One qubit and two modes with tilted and transverse coupling

With Pauli matrices X, Y, Z and untruncated oscillators a and b, in units of a's quantum,
H = 0.5Z + a†a + 2b†b + (0.8X + 0.4Z)(a + a†) + 0.6X(b + b†).
Bound the ground energy E from below, by sums of squares and by constraints on the ground state's moments.

Bounds are rounded outwards (lower ones down, upper ones up). Gaps and percentages come from the printed numbers, unless stated otherwise.

H is real. A Ritz state with up to 10 quanta gives E ≤ −1.2344202, which is S ≈ 0.734 below the uncoupled level at −0.500. Dropping the squares A†A with A = 0.8X + 0.4Z + a and 2A†A with A = 0.3X + b leaves −0.98 + 0.5Z, so E ≥ −1.4800, a gap of 0.33 S.

Any other squares A†A may be dropped too, if what remains acts on the qubit alone. Letting A combine a, a†, b, b† and qubit operators of the same symmetry gives −1.2949, closing 75% of that gap. Further terms in A, the best pair first, with the runners-up in brackets:
Xa and Xa†: −1.2640, 88% closed (in their place, the pair with Za would reach about −1.2677 and that with iYb −1.2792).
iYb and iYb†: −1.2430, 97% closed (in their place, the pair with Zb would reach about −1.2451 and that with Xb −1.2462).
Xb and Xb†: −1.2409, 97% closed (in their place, the pair with iYa would reach about −1.2420 and that with Za −1.2420).

Pruned and rounded, such a certificate is H = R + Σ Qᵢⱼvᵢ†vⱼ, with Q positive semidefinite and given by its lower triangle:
v = (1, X, iY, Z, a, a†, Xa, Xa†, iYb, iYb†),
Q = [0.279; 0.037, 0.472; −0.094, −0.106, 0.055; 0.144, 0.236, −0.085, 0.338; −0.017, 0.425, −0.095, 0.225, 0.522; 0.054, 0.095, −0.029, 0.083, 0.036, 0.047; 0.216, −0.144, −0.057, 0.012, −0.048, −0.04, 0.376; 0.064, 0.107, −0.035, 0.078, 0.04, 0.048, −0.036, 0.055; 0.044, −0.072, 0.027, 0.545, 0.024, 0.051, −0.027, −0.002, 1.981; 0.044, 0.072, −0.027, 0.055, 0.051, 0.024, 0.002, 0.027, 0, 0.019].
Expanding reproduces H's terms with oscillators, for example:
Xa: 0.216 + 0.064 + 0.425 + 0.095 = 0.8
Za: 0.057 + 0.035 + 0.225 + 0.083 = 0.4
Xb: 0.545 + 0.055 = 0.6
a†a: 0.522 + 0.047 + 0.376 + 0.055 = 1
b†b: 1.981 + 0.019 = 2
a: −0.017 + 0.054 − 0.144 + 0.107 = 0
b: 0.027 − 0.027 = 0
iYa: 0.095 − 0.029 + 0.012 − 0.078 = 0
iYb: 0.044 − 0.044 = 0
Zb: 0.072 − 0.072 = 0
What remains is R = −1.265, so E ≥ −1.265. This short version closes 88% of the first gap.

Allowing every A that is linear in the oscillators is the same as minimizing ⟨H⟩ over moments of degree 2 with all ⟨A†A⟩ ≥ 0, and gives −1.2402. An eigenstate also has ⟨[H, O]⟩ = 0, which that optimum violates. Of the most violated cases, these four gain most, with shares from unrounded bounds:
[H, Za] = −0.4 − 0.8iY − Za − 1.6i(Ya² + Ya†a) − 1.2i(Yab + Yb†a) has the mean 0.060. Imposed alone, it closes 13% of what is left.
[H, iYa] = 0.4X − 0.8Z + Xa − iYa + 0.8(Xa² + Xa†a) − 1.6(Za² + Za†a) − 1.2(Zab + Zb†a) has the mean 0.059. Imposed alone, it closes 2.6% of what is left.
[H, Zb] = −0.6iY − 2Zb − 1.6i(Yab + Ya†b) − 1.2i(Yb² + Yb†b) has the mean 0.021. Imposed alone, it closes 1.6% of what is left.
[H, iYb] = −0.6Z + Xb − 2iYb + 0.8(Xab + Xa†b) − 1.6(Zab + Za†b) − 1.2(Zb² + Zb†b) has the mean 0.021. Imposed alone, it closes under 1% of what is left.
A ground state has ⟨O†[H, O]⟩ ≥ 0 as well, since O cannot lower its energy. The cases that limit the fourth moments are
O = a²: ⟨1.6Xa†²a + 0.8Za†²a + 2a†²a²⟩ ≤ 0.
O = ab: ⟨0.6Xa†b†a + 0.8Xa†b†b + 0.4Za†b†b + 3a†b†ab⟩ ≤ 0.
O = b²: ⟨1.2Xb†²b + 4b†²b²⟩ ≤ 0.

In the table O runs over the products whose commutator fits the degree, and ⟨Oᵢ†[H, Oⱼ]⟩ is a positive matrix.
constraints | moments | lower bound | gap/S | time
degree 2: squares | 32 | −1.2402 | 0.0079 | 10 ms
and [H, O] | 32 | −1.2364 | 0.0027 | 20 ms
and O†[H, O] | 32 | −1.2364 | 0.0027 | 20 ms
degree 4: squares alone | 145 | −1.2402 | 0.0079 | 90 ms
and O†[H, O] for O = a², ab, b² | 145 | −1.23489 | 6.4e-4 | 70 ms
and [H, O] | 145 | −1.23459 | 2.3e-4 | 0.1 s
and O†[H, O] | 145 | −1.2344214 | 1.6e-6 | 0.2 s
Squares of degree 4 alone gain nothing, as their quartic terms cannot cancel. The solver's residuals are bounded with the ground state's ‖aᵏψ‖ ≤ 1.2ᵏ and ‖bᵏψ‖ ≤ 0.3ᵏ, which follow from taking those powers for O. Maximizing ⟨H⟩ under the last row's constraints gives E ≤ −1.234386 with no trial state.

With ⟨H⟩ held below the Ritz bound, the sixth row encloses these moments of the equal mixture of ground states:
moment | first row's optimum (uncertified) | proved
⟨Z⟩ | −0.643 | [−0.6486, −0.6477]
⟨Xa⟩ | −0.671 | [−0.663, −0.661]
⟨Za⟩ | −0.467 | [−0.479, −0.476]
⟨Xb⟩ | −0.226 | [−0.2223, −0.2221]
⟨a²⟩ | 0.724 | [0.720, 0.722]
⟨a†a⟩ | 0.683 | [0.683, 0.687]
⟨b†b⟩ | 0.059 | [0.0566, 0.0568]